The Lipkin–Meshkov–Glick model with 100 fermions: bounds from sums of squares

100 fermions occupy two 100-fold levels a distance 80 apart, in the multiplet of largest quasi-spin. They have the pair-scattering term −(S₊² + S₋²)/2 and a one-body mixing −25 S_x. On the 101 states of S = 50, with [S_x, S_y] = iS_z,
H = −S_x² + S_y² − 25 S_x + 80 S_z.
Bound the lowest eigenvalue E.

Bounds are rounded outwards (lower ones down, upper ones up). Gaps and percentages come from the printed numbers, unless stated otherwise.

A coherent state along the unit vector n has ⟨S_x²⟩ = 2475 n_x² + 25, so ⟨H⟩ = −2475 n_x² + 2475 n_y² − 1250 n_x + 4000 n_z. At n = (√0.6279, 0, −0.61), E ≤ −4984.55. At the unrounded minimum the curvatures of ⟨H⟩/S are 93.492 and 229.62, so harmonic fluctuations would lower its −4984.577 by (√229.62 − √93.492)²/4, to −4992.096 (uncertified). With m the projection on the unrounded best n, the states m = 49 and 48 lie 162 and 321 above m = 50, and |⟨50|H|48⟩| ≈ 48.4. Mixing m ≥ 48 gives E ≤ −4991.708, m ≥ 46 gives E ≤ −4992.218 and m ≥ 42 gives E ≤ −4992.263.

Berezin–Lieb. H is an integral over coherent-state projectors, which resolve the identity, of a function found by S_x → 51 n_x and S_x² → 51·51.5 n_x² − 25.5. So E is at least that function's minimum on the sphere. The function is −2626.5 n_x² + 2626.5 n_y² − 1275 n_x + 4080 n_z. Adding 3414.45 (n² − 1) and completing squares, E ≥ −3414.45 − 637.5²/787.95 − 2040²/3414.45 ≥ −5149.05.

Real squares. Adding 1.31 times the Casimir S_x² + S_y² + S_z² = 2550 gives H + 3340.5 = 0.31 S_x² + 2.31 S_y² + 1.31 S_z² − 25 S_x + 80 S_z. Completing each square, E ≥ −3340.5 − 12.5²/0.31 − 40²/1.31 ≥ −5065.91. Equality would need the sharp values S_x ≈ 40.3, S_y = 0 and S_z ≈ −30.5, against ΔS_y ΔS_z ≥ |⟨S_x⟩|/2 ≈ 20.15.

Complex squares are positive too, and bring in the commutators:
A = 0.2969 S_x − 0.29 iS_y − 11.692, A†A = 0.08814961 S_x² + 0.0841 S_y² − 6.9427096 S_x + 0.086101 S_z + 136.702864,
B = 1.2969 S_z − 1.616 iS_y + 39.855, B†B = 2.611456 S_y² + 1.68194961 S_z² − 2.0957904 S_x + 103.375899 S_z + 1588.421025.
With 1.2969 times the Casimir,
H + 3307.095 = 0.2969 S_x² + 2.2969 S_y² + 1.2969 S_z² − 25 S_x + 80 S_z = A†A/0.2969 + B†B/1.2969 + r S_y² − 11.692²/0.2969 − 39.855²/1.2969,
where r = 2.2969 − 0.29²/0.2969 − 1.616²/1.2969 ≈ 2.6×10⁻⁵ > 0. So E ≥ −3307.095 − 11.692²/0.2969 − 39.855²/1.2969 ≥ −4992.312.

Diagonalization gives E ≤ −4992.26354, which is about 7.69 below the best coherent state's −4984.577. Gaps are shares of that 7.69. The ground state's unrounded moments give ⟨A†A/0.2969⟩ ≈ 0.041, ⟨B†B/1.2969⟩ ≈ 0.0066 and ⟨r S_y²⟩ ≈ 0.00041. The harmonic estimate is too high by 2.2%. The best sums of squares of polynomials of degree d in the spin give these bounds, beside the (uncertified) moments of their dual solutions. Each row has its own certificate, which isn't printed, so d = 1 can beat the rounded squares above.
d | operators | E ≥ | gap | ⟨S_x²⟩ | ⟨S_y²⟩ | ⟨S_z²⟩ | ⟨S_x⟩ | ⟨S_z⟩ | time
1 | 4 | −4992.31151 | 0.62% | 1565.29 | 15.79 | 968.92 | 39.37 | −30.73 | 20 ms
2 | 9 | −4992.26355 | 0.00013% | 1565.41 | 15.84 | 968.75 | 39.37 | −30.73 | 80 ms
exact | – | −4992.26355 | – | 1565.41 | 15.84 | 968.75 | 39.37 | −30.73 | –

For other spins, with the linear terms multiplied by S/50, the energy, that scale and each method's gap are below. The row S = 50 uses the figures above, and the others unrounded ones.
S | E ≤ | scale | Berezin–Lieb | real squares | d = 1 | d = 2
25/2 | −310.67 | 2.04 | 1973% | 893% | 2.5% | ≤0.01%
25 | −1246.17 | 3.92 | 2018% | 937% | 1.3% | ≤0.01%
50 | −4992.26 | 7.69 | 2039% | 958% | 0.62% | 0.00013%
100 | −19984.84 | 15.2 | 2050% | 969% | 0.31% | ≤0.01%